Bose–Hubbard model on the simple cubic lattice at filling 1

Each site of the infinite simple cubic lattice holds any number of bosons, n = b†b. A site has 6 neighbours.
H = −Σ_⟨ij⟩ K_ij + Σ u_i, with K_ij = b_i†b_j + h.c. and u = 5n(n − 1).
Bound e, the lowest energy per site at mean density ⟨n⟩ = 1.

Bounds and percentage ranges are rounded outwards (lower ends down, upper ends up). Gaps and other percentages come from the printed numbers.

Anderson's bound writes H as a sum of overlapping cluster Hamiltonians h, each at least its lowest level. Single bonds need no chemical potential here. Each h conserves N = Σ n, so small N can be diagonalized (levels at or near the minimum are rounded down, to certified floors). For the tail of large N, h is bounded by a sum of one-site floors, since ±K_ij ≤ n_i + n_j.
A bond has h = −K₁₂ + (1/6)(u₁ + u₂). On |1, 1⟩, |2, 0⟩ (symmetrized) it is [0, −2; −2, 5/3]. For N = 0…3 the lowest levels are 0, −1, −1.3334, −0.846. For whole n the floor is (5/6)n² − (11/6)n ≥ 0.7n − 26/15 on each end, so h ≥ 0.7N − 52/15, which is at least −0.6667 from N = 4 on. So e ≥ 3 × (−1.3334) ≥ −4.001.

For the star of bonds around a site, let h be 0.57u − 0.79n at the centre, plus the mean of 0.43u + 0.19n − 3K over its 6 neighbours. For N = 0…10 the lowest levels are 0, −1.671, −2.394, −2.905, −3.271, −3.511, −3.633, −3.6346, −3.512, −3.264, −2.894, and none is below −2.403 from there to N = 14. For whole n the floor is 2.85n² − 6.64n ≥ n − 4.79 on the centre and (43/120)n² − (62/75)n ≥ n − 2.255 on each of 6 tips, so h ≥ N − 18.32, which is at least −3.32 from N = 15 on. The stars add up to H with u replaced by u − 0.6n, so e ≥ 0.6 − 3.6346 ≥ −3.035.

Trial states bound e from above. The best Gutzwiller product of one-site states that was found has probabilities P(0), P(1), … ≈ 0.217, 0.582, 0.185, 0.015, 0.001, <0.001, … with |⟨b⟩| = 0.92. From its unrounded amplitudes, on-site energy 2.33862 and hopping −5.04859 give e ≤ −2.709. Products of clusters of 2 sites, holding 1/6 of the bonds, give −2.722. Those of 4 sites, holding 1/3 of the bonds, give −2.736.

In the table, a cluster's bonds first have equal weights within a class, each with its share of its ends. Then each u, n and bond gets its own weight. The chemical potential is optimized for every entry. Sectors up to the listed N are certified one by one, on symmetric states, which hold the lowest level by Perron–Frobenius. Gaps from the reweighted bounds to −2.736 are relative to T = 5.05, the size of the hopping energy in the cluster product.
clusters | sites | N ≤ | states in the largest sector | e ≥ (equal) | e ≥ (reweighted) | gap | seconds
bonds | 2 | 24 | 13 | −4.001 | −4.001 | 25% | 0.05
4-rings | 4 | 8 | 29 | −3.344 | −3.344 | 12% | 0.03
two 4-rings on one bond | 6, 6 | 12 | 1596 | −3.171 | −3.140 | 8.0% | 0.7
stars | 7 | 14 | 388 | −3.043 | −3.035 | 5.9% | 0.3

Once averaged over the lattice's symmetries, a state has the same ⟨n⟩, ⟨u⟩ and ⟨K⟩ throughout each class, and reweighting exploits that. The optimum of the equally weighted stars has these uncertified averages:
part | averages | its best share of the class's u or K
α: 1 site of degree 6 | ⟨n⟩ = 1.00, ⟨u⟩ = 2.25 | 0.57
β: 6 sites of degree 1 | ⟨n⟩ = 1.00, ⟨u⟩ = 2.00 | 0.43
6 bonds α–β | ⟨K⟩ = 1.72 | 1.00
After reweighting, ⟨u⟩ = 2.14 on sites and ⟨K⟩ = 1.72 on bonds. Leaving the weights of n or of u unoptimized gives −3.038 or −3.043. With all weights free, also making equivalent sites agree on every P(n) up to n = 4 adds nothing visible. At the reweighted optimum (−3.035) the 7-site cluster has N = 7, and P(n) ≈ 0.202, 0.607, 0.180, 0.011, <0.001, … on a site of degree 6, against 0.215, 0.585, 0.185, 0.015, <0.001, … in the cluster product. Thus −3.035 ≤ e ≤ −2.736, and the Gutzwiller bound is too high by 0.53% to 6.5% of T.

With the hopping scaled by s, using reweighted stars:
s | e ≥ | Gutzwiller e ≤ | its largest |⟨b⟩|
1/4 | −0.119 | 0.000 | 0
1/2 | −0.725 | −0.467 | 0.76
3/4 | −1.790 | −1.499 | 0.87
5/4 | −4.360 | −4.006 | 0.94
3/2 | −5.731 | −5.352 | 0.95
2 | −8.549 | −8.131 | 0.97
As e is concave in s, the true hopping energy at s = 1 is at least (−8.549 + 2.736)/1 = −5.813 and at most (−2.736 + 0.725)/0.5 = −4.022.